Testing whether energies add for a linear-plus-quartic potential in three dimensions

(a) A particle in three dimensions has H = −∇² + V with V = 4r⁴ + r/2 (ħ²/2m = 1). E₀ is its lowest energy. The ground state has no node, so work among radial states. Here ∇²ψ = ψ″ + 2ψ′/r, with weight r². Let e₁ and e₂ be the corresponding energies with V replaced by V₁ = 4r⁴ and by V₂ = r/2. Prove or refute the claim E₀ ≥ e₁ + e₂.
(b) A particle in three dimensions has H = −∇² + V with V = 4r⁴ + r/2 (ħ²/2m = 1). E₀ is its lowest energy with angular momentum ℓ = 1. Writing ψ = rYf(r), with Y a spherical harmonic, makes f a radial function in 5 dimensions, with ∇²f = f″ + 4f′/r and weight r⁴. Let e₁ and e₂ be the corresponding energies with V replaced by V₁ = 4r⁴ and by V₂ = r/2. Prove or refute the claim E₀ ≥ e₁ + e₂.
(c) A particle in three dimensions has H = −∇² + V with V = 4r⁴ + r/2 (ħ²/2m = 1). E₀ is its lowest energy with angular momentum ℓ = 3. Writing ψ = r³Yf(r), with Y a spherical harmonic, makes f a radial function in 9 dimensions, with ∇²f = f″ + 8f′/r and weight r⁸. Let e₁ and e₂ be the corresponding energies with V replaced by V₁ = 4r⁴ and by V₂ = r/2. Prove or refute the claim E₀ ≥ e₁ + e₂.

Bounds are rounded outwards (lower ones down, upper ones up). Percentages and bounds on e₁ + e₂ come from the rounded numbers as printed.

(a) Adding the two Hamiltonians counts the kinetic energy twice, so the claim is not automatic. For real W(r), integrating ‖ψ′ + Wψ‖² by parts gives H = A†A + U, with A = d/dr + W and U = V + div W − W², where div W = W′ + 2W/r (it is enough to treat ψ that vanish near r = 0). As A†A ≥ 0, H ≥ inf U, and a number lies under U if the difference can be written with no negative term.

For V₁. With W = br² + ar, U = (4 − b²)r⁴ − 2abr³ − a²r² + 4br + 3a, and inf U is largest near a = 1.89 and b = 0.707. For W = 2r²/3 + 19r/10,
  div W = 8r/3 + 57/10 and W² = 4r⁴/9 + 38r³/15 + 361r²/100
  U = 32r⁴/9 − 38r³/15 − 361r²/100 + 8r/3 + 57/10
  U − 141/25 = r(r − 7/8)²(32r/9 + 166/45) + (37/300)(r − 2/3)² + 49r/7200 + 7/1350 ≥ 0
so e₁ ≥ 141/25 = 5.64.

For V₂. With W = a, U = r/2 − a² + 2a/r, and inf U is largest near a = 0.630. For W = 1/2,
  div W = 1/r and W² = 1/4
  U = r/2 − 1/4 + 1/r
  r(U − 79/68) = r²/2 − 24r/17 + 1 = (1/2)(r − 24/17)² + 1/289 ≥ 0
so e₂ ≥ 79/68 > 1.16.

For V. The state ψ = e^(−a²r²/2) has ⟨rⁿ⁺²⟩/⟨rⁿ⟩ = (n + 3)/(2a²) and ⟨r⟩ = 2/(√π·a), and kinetic energy 3a²/2. So ⟨H⟩ = 3a²/2 + 15/a⁴ + 1/(√π·a), which has a minimum near a = 1.66, and a = 5/3 gives E₀ ≤ 25/6 + 243/125 + 3/(5√π) < 6.45.

So E₀ ≤ 6.45 < 6.80 ≤ e₁ + e₂, and the claim is false. Numerically (uncertified) e₁ ≈ 6.032, e₂ ≈ 1.473 and E₀ ≈ 6.381, so the sum is off by 18% of the zero-point energy.

(b) For real W(r), integrating ‖f′ + Wf‖² by parts gives H = A†A + U, with A = d/dr + W and U = V + div W − W², where div W = W′ + 4W/r (it is enough to treat f that vanish near r = 0).

For V₁. With W = br² + a, U = (4 − b²)r⁴ − 2abr² + 6br − a² + 4a/r, and inf U is largest near a = 0.974 and b = 1.97. For W = 19r²/10 + 1,
  div W = 57r/5 + 4/r and W² = 361r⁴/100 + 19r²/5 + 1
  U = 39r⁴/100 − 19r²/5 + 57r/5 − 1 + 4/r
  r(U − 43/4) = 39r⁵/100 − 19r³/5 + 57r²/5 − 47r/4 + 4 = (r − 1)²[(r − 1)²(39r/100 + 39/25) + r/10 + 17/15] + (8/3)(r − 7/10)² ≥ 0
so e₁ ≥ 43/4 = 10.75.

For V₂. With W = a, U = r/2 − a² + 4a/r, and inf U is largest near a = 0.793. For W = 1,
  div W = 4/r and W² = 1
  U = r/2 − 1 + 4/r
  r(U − 9/5) = r²/2 − 14r/5 + 4 = (1/2)(r − 14/5)² + 2/25 ≥ 0
so e₂ ≥ 9/5 = 1.8.

For V. The state f = e^(−a²r²/2) has ⟨rⁿ⁺²⟩/⟨rⁿ⟩ = (n + 5)/(2a²) and ⟨r⟩ = 8/(3√π·a), and kinetic energy 5a²/2. So ⟨H⟩ = 5a²/2 + 35/a⁴ + 4/(3√π·a), which has a minimum near a = 1.75, and a = 5/3 gives E₀ ≤ 125/18 + 567/125 + 4/(5√π) < 11.94.

So E₀ ≤ 11.94 < 12.55 ≤ e₁ + e₂, and the claim is false. Numerically (uncertified) e₁ ≈ 11.284, e₂ ≈ 2.117 and E₀ ≈ 11.722, so the sum is off by 14% of the height above the bottom of the well.

(c) For real W(r), integrating ‖f′ + Wf‖² by parts gives H = A†A + U, with A = d/dr + W and U = V + div W − W², where div W = W′ + 8W/r (it is enough to treat f that vanish near r = 0).

For V₁. With W = br² + a, U = (4 − b²)r⁴ − 2abr² + 10br − a² + 8a/r, and inf U is largest near a = 1.32 and b = 1.97. For W = 23r²/12 + 17/12,
  div W = 115r/6 + 34/(3r) and W² = 529r⁴/144 + 391r²/72 + 289/144
  U = 47r⁴/144 − 391r²/72 + 115r/6 − 289/144 + 34/(3r)
  r(U − 93/4) = 47r⁵/144 − 391r³/72 + 115r²/6 − 3637r/144 + 34/3 = (r − 1)²[(r − 2)²(47r/144 + 23/24) + (r − 1)² + 11r/144 + 191/720] + (361/80)(r − 67/57)² ≥ 0
so e₁ ≥ 93/4 = 23.25.

For V₂. With W = a, U = r/2 − a² + 8a/r, and inf U is largest near a = 1.00. For W = 1,
  div W = 8/r and W² = 1
  U = r/2 − 1 + 8/r
  r(U − 3) = r²/2 − 4r + 8 = (1/2)(r − 4)² ≥ 0
so e₂ ≥ 3.

For V. The state f = e^(−a²r²/2) has ⟨rⁿ⁺²⟩/⟨rⁿ⟩ = (n + 9)/(2a²) and ⟨r⟩ = 128/(35√π·a), and kinetic energy 9a²/2. So ⟨H⟩ = 9a²/2 + 99/a⁴ + 64/(35√π·a), which has a minimum near a = 1.88, and a = 9/5 gives E₀ ≤ 729/50 + 6875/729 + 64/(63√π) < 24.59.

So E₀ ≤ 24.59 < 26.25 ≤ e₁ + e₂, and the claim is false. Numerically (uncertified) e₁ ≈ 23.689, e₂ ≈ 3.182 and E₀ ≈ 24.244, so the sum is off by 11% of the height above the bottom of the well.